Low levels of a Coulomb potential with an exponential core, bounded by tangent power laws

In the continuum in three dimensions, H = −½∇² + V(r) in atomic units, with V(r) = −1/r + 0.5e^(−2r). A level (n,ℓ) has n radial nodes and angular momentum ℓ. Bound (0,0), (0,1), (1,0), (0,2), (1,1), (0,3), (0,4), (2,1) and (1,3), with errors relative to each level's binding energy.

Bounds are rounded outwards (lower ones down, upper ones up). Errors and gaps come from the printed numbers.

Here V′ = 1/r² − e^(−2r) is positive, and V″ = 2e^(−2r) − 2/r³. If V is a convex function of h(r), each tangent c + a h lies below V and bounds every level from below, by min–max. Concavity gives upper bounds. Any contact radius t is valid. The tables round the best t, and give the tangent's a and c, the level in the potential a h, and the bound that results. Errors are measured from the middle of the node count's intervals, in the last table.

For h = r², rV″ − V′ = (1 + 2r)e^(−2r) − 3/r² is negative, so V is concave in h. Then a = 0.5/t³ − 0.5e^(−2t)/t and c = 0.5(1 + t)e^(−2t) − 1.5/t. The oscillator gives E ≤ c + M√(0.5a), with M = 4n + 2ℓ + 3. This is best where t³V′ = t − t³e^(−2t) equals 0.25M².
level | M | t | a | c | level of a h | upper | error
(0,0) | 3 | 2.4 | 0.034454 | −0.6110 | 0.3938 | −0.217 | 51%
(0,1) | 5 | 6.3 | 0.0019994 | −0.23808 | 0.15809 | −0.079 | 36%
(1,0) | 7 | 12.2 | 0.0002754 | −0.1230 | 0.0821 | −0.040 | 66%
(0,2) | 7 | 12.3 | 0.0002687 | −0.12195 | 0.08114 | −0.0408 | 27%
(1,1) | 9 | 20 | 0.00006250 | −0.07500 | 0.05031 | −0.0246 | 55%
(0,3) | 9 | 20 | 0.00006250 | −0.07500 | 0.05031 | −0.0246 | 21%
(0,4) | 11 | 30 | 0.00001852 | −0.05000 | 0.03347 | −0.0165 | 17%
(2,1) | 13 | 42 | 6.749×10⁻⁶ | −0.03571 | 0.02388 | −0.0118 | 62%
(1,3) | 13 | 42 | 6.749×10⁻⁶ | −0.03571 | 0.02388 | −0.0118 | 41%

For h = −1/r^(3/2), rV″ + 5V′/2 = 0.5/r² + (2r − 2.5)e^(−2r) is positive, so V is convex in h. Then a = 2√t (1 − t²e^(−2t))/3 and c = −1/(3t) − (4t − 3)e^(−2t)/6. By scaling, E ≥ c + 0.5ε(2a)⁴, where ε is a node-count bound for −∇² − 1/r^(3/2).
level | ε | t | a | c | level of a h | lower | error
(0,0) | −0.29863 | 0.81 | 0.5221 | −0.4194 | −0.1775 | −0.597 | 35%
(0,1) | −0.0026538 | 3.5 | 1.2333 | −0.09691 | −0.04912 | −0.147 | 19%
(1,0) | −0.011156 | 2.2 | 0.9301 | −0.1634 | −0.0668 | −0.231 | 94%
(0,2) | −0.00019705 | 8.1 | 1.8974 | −0.04115 | −0.02043 | −0.0616 | 11%
(1,1) | −0.00043492 | 6.2 | 1.6597 | −0.05378 | −0.02640 | −0.0802 | 46%
(0,3) | −0.000032362 | 14.8 | 2.5647 | −0.02252 | −0.01120 | −0.0338 | 8.2%
(0,4) | −0.0000080925 | 24 | 3.266 | −0.01389 | −0.00737 | −0.0213 | 6.5%
(2,1) | −0.00011355 | 9.8 | 2.087 | −0.03401 | −0.01723 | −0.0513 | 66%
(1,3) | −0.000012278 | 20 | 2.981 | −0.01667 | −0.00776 | −0.0245 | 23%

For h = −1/√r, rV″ + 3V′/2 = (2r − 1.5)e^(−2r) − 0.5/r² is negative, so V is concave in h. Then a = 2/√t − 2t^(3/2) e^(−2t) and c = 1/t + (0.5 − 2t)e^(−2t). By scaling, E ≤ c + 0.5ε(2a)^(4/3), where ε is a node-count bound for −∇² − 1/√r.
level | ε | t | a | c | level of a h | upper | error
(0,0) | −0.43804 | 1.42 | 1.48064 | 0.5675 | −0.9314 | −0.363 | 18%
(0,1) | −0.28661 | 4.5 | 0.9405 | 0.2212 | −0.3327 | −0.111 | 9.8%
(1,0) | −0.2632 | 5.8 | 0.8302 | 0.1723 | −0.2587 | −0.086 | 28%
(0,2) | −0.2215 | 9.7 | 0.64216 | 0.10309 | −0.15461 | −0.0515 | 7.2%
(1,1) | −0.2098 | 11.4 | 0.59235 | 0.08772 | −0.13150 | −0.0437 | 20%
(0,3) | −0.184 | 16.9 | 0.4865 | 0.05917 | −0.08870 | −0.0295 | 5.6%
(0,4) | −0.15917 | 26 | 0.392232 | 0.038462 | −0.057579 | −0.01911 | 4.4%
(2,1) | −0.16941 | 22 | 0.4264 | 0.04545 | −0.06850 | −0.0230 | 26%
(1,3) | −0.15423 | 29 | 0.37139 | 0.03448 | −0.05187 | −0.0173 | 13%

A validated node count gives the true levels. They are shown with the gap between the best bounds above, the uncertified mean radius, and the local power 1 + rV″/V′ there:
level | E between | envelope gap | ⟨r⟩ | power
(0,0) | −0.4420 and −0.4419 | 53% | 1.65 | −0.85
(0,1) | −0.1231 and −0.1230 | 29% | 5.11 | −0.99
(1,0) | −0.1189 and −0.1188 | 122% | 6.29 | −1.00
(0,2) | −0.05553 and −0.05552 | 18% | 10.5 | −1.00
(1,1) | −0.05495 and −0.05494 | 66% | 12.7 | −1.00
(0,3) | −0.03125 and −0.03124 | 14% | 18.0 | −1.00
(0,4) | −0.02000000 and −0.01999999 | 11% | 27.5 | −1.00
(2,1) | −0.03099 and −0.03098 | 91% | 23.2 | −1.00
(1,3) | −0.01999980 and −0.01999978 | 36% | 31.5 | −1.00

Of the eight steps between these levels in order of energy, the envelopes prove (0,0) < (0,1), (1,0) < (0,2), (1,1) < (0,3) and (2,1) < (0,4). Concavity in r² itself (Baumgartner–Grosse–Martin) puts (1,0) below (0,2), (1,1) below (0,3) and (2,1) below (1,3), in fact by 0.063, 0.024 and 0.011.